Which solvable potential comes closest to the Hulthén potential in five dimensions?

In the continuum in five dimensions, H = −½∇² + V(r) in atomic units, with V(r) = −0.01/(e^(0.01r) − 1). With n radial nodes, bound the levels (n = 0, ℓ = 1), (n = 0, ℓ = 2) and (n = 1, ℓ = 1) by pointwise comparison with solvable potentials. Errors, in brackets, are relative to the binding energy.

Bounds are rounded outwards (lower ones down, upper ones up); bounds on U − W may have an extra margin. Errors and the gap come from the printed numbers.

Let U be V plus the centrifugal term. If U − W ≥ c everywhere, min–max puts each level above c plus W's level, and U − W ≤ c puts it below. Each c is proved in interval arithmetic, for rounded parameters. Only some of the forms tried are listed. On each side the last is the best, leaving aside any that barely improves on a simpler one. Errors are measured from the middle of the node count's interval.

For n = 0, ℓ = 1, U = −0.01/(e^(0.01r) − 1) + 3/r², and a validated node count gives −0.0506431 < E < −0.0506430.
- The Kratzer form, W = ½[s(s − 1)/r² − b/r], has the level ½[−b²/(2n + 2s)²]. With s = 2.89 and b = 1.85: W = 2.73105/r² − 0.925/r and U − W ≥ −0.000289, tightest at r ≈ 7.2. Adding ½[−(1.85/5.78)²] ≈ −0.051222 gives E ≥ −0.05152 (1.7%).
- The oscillator form, W = ½[s(s − 1)/r² + b²r²], has the level ½[b(4n + 2s + 1)]. With s = 3 and b = 0.0228: W = 3/r² + 0.00025992r² and U − W ≤ −0.11571, tightest at r ≈ 12. Adding ½[0.0228·7] ≈ 0.07980 gives E ≤ −0.0359 (29%).
- Coulomb, with s = 3 and b = 2: W = 3/r² − 1/r and U − W ≤ 0.0050001, tightest at r = 0. Adding ½[−(2/6)²] ≈ −0.0555556 gives E ≤ −0.050555 (0.17%).
- From above, the search found no gain from moving s away from 3 in the Coulomb and oscillator forms.
The gap is 1.9%. This is how far the two best curves lie from U:
r | 4 | 6.5 | 10 | 15 | 20
probability inside r | 2% | 15% | 50% | 87% | 98%
Kratzer, below | 0.00332 | 0.00006 | 0.00040 | 0.00136 | 0.00204
Coulomb, above | 0.00003 | 0.00005 | 0.00008 | 0.00013 | 0.00017

For n = 0, ℓ = 2, U = −0.01/(e^(0.01r) − 1) + 6/r², and a validated node count gives −0.0264001 < E < −0.0264000.
- Kratzer, with s = 3.73 and b = 1.73: W = 5.09145/r² − 0.865/r and U − W ≥ −0.000128, tightest at r ≈ 14. Adding ½[−(1.73/7.46)²] ≈ −0.026890 gives E ≥ −0.02702 (2.3%).
- The Pöschl–Teller form, W = ½[α²s(s − 1)/sinh²(αr) − α²b(b + 1) sech²(αr)], has the level ½[−α²(b − s − 2n)²] if b > s + 2n. With α = 0.063, s = 2.69 and b = 4.64: W = 0.00902173545/sinh²(0.063r) − 0.0519335712 sech²(0.063r) and U − W ≥ −0.019308, tightest at r ≈ 10 and 21. Adding ½[−(0.063·1.95)²] ≈ −0.007546 gives E ≥ −0.02686 (1.7%).
- Oscillator, with s = 4 and b = 0.011: W = 6/r² + 0.0000605r² and U − W ≤ −0.06935, tightest at r ≈ 20. Adding ½[0.011·9] ≈ 0.04950 gives E ≤ −0.0198 (25%).
- Pöschl–Teller, with α = 0.048, s = 4 and b = 8.41: W = 0.013824/sinh²(0.048r) − 0.0911670912 sech²(0.048r) and U − W ≤ 0.00003, tightest at r ≈ 18 and ∞. Adding ½[−(0.048·4.41)²] ≈ −0.02240 gives E ≤ −0.0223 (16%).
- Coulomb, with s = 4 and b = 1.99: W = 6/r² − 0.995/r and U − W ≤ 0.004592, tightest at r ≈ 24. Adding ½[−(1.99/8)²] ≈ −0.0309383 gives E ≤ −0.026346 (0.20%).

For n = 1, ℓ = 1, U = −0.01/(e^(0.01r) − 1) + 3/r², and a validated node count gives −0.0264251 < E < −0.0264250.
- Pöschl–Teller, with α = 0.077, s = 1.78 and b = 5.04: W = 0.0041159118/sinh²(0.077r) − 0.0902441232 sech²(0.077r) and U − W ≥ −0.02365, tightest at r ≈ 5.3 and 23. Adding ½[−(0.077·1.26)²] ≈ −0.00471 gives E ≥ −0.0284 (7.5%).
- Kratzer, with s = 2.81 and b = 1.81: W = 2.54305/r² − 0.905/r and U − W ≥ −0.00002, tightest at r ≈ 9.7 and ∞. Adding ½[−(1.81/7.62)²] ≈ −0.02821 gives E ≥ −0.0283 (7.1%).
- Oscillator, with s = 3 and b = 0.00595: W = 3/r² + 0.00001770125r² and U − W ≤ −0.0445, tightest at r ≈ 30. Adding ½[0.00595·11] ≈ 0.03273 gives E ≤ −0.0117 (56%).
- Pöschl–Teller, with α = 0.038, s = 3 and b = 9.64: W = 0.004332/sinh²(0.038r) − 0.0740552512 sech²(0.038r) and U − W ≤ 0.00007, tightest at r ≈ 22 and ∞. Adding ½[−(0.038·4.64)²] ≈ −0.01554 gives E ≤ −0.0154 (42%).
- Coulomb, with s = 3 and b = 1.99: W = 3/r² − 0.995/r and U − W ≤ 0.004592, tightest at r ≈ 24. Adding ½[−(1.99/8)²] ≈ −0.0309383 gives E ≤ −0.026346 (0.30%).

By these comparisons, the step from (n = 1, ℓ = 1) up to (n = 0, ℓ = 2) is between −0.0006 and 0.0020, which leaves their order open.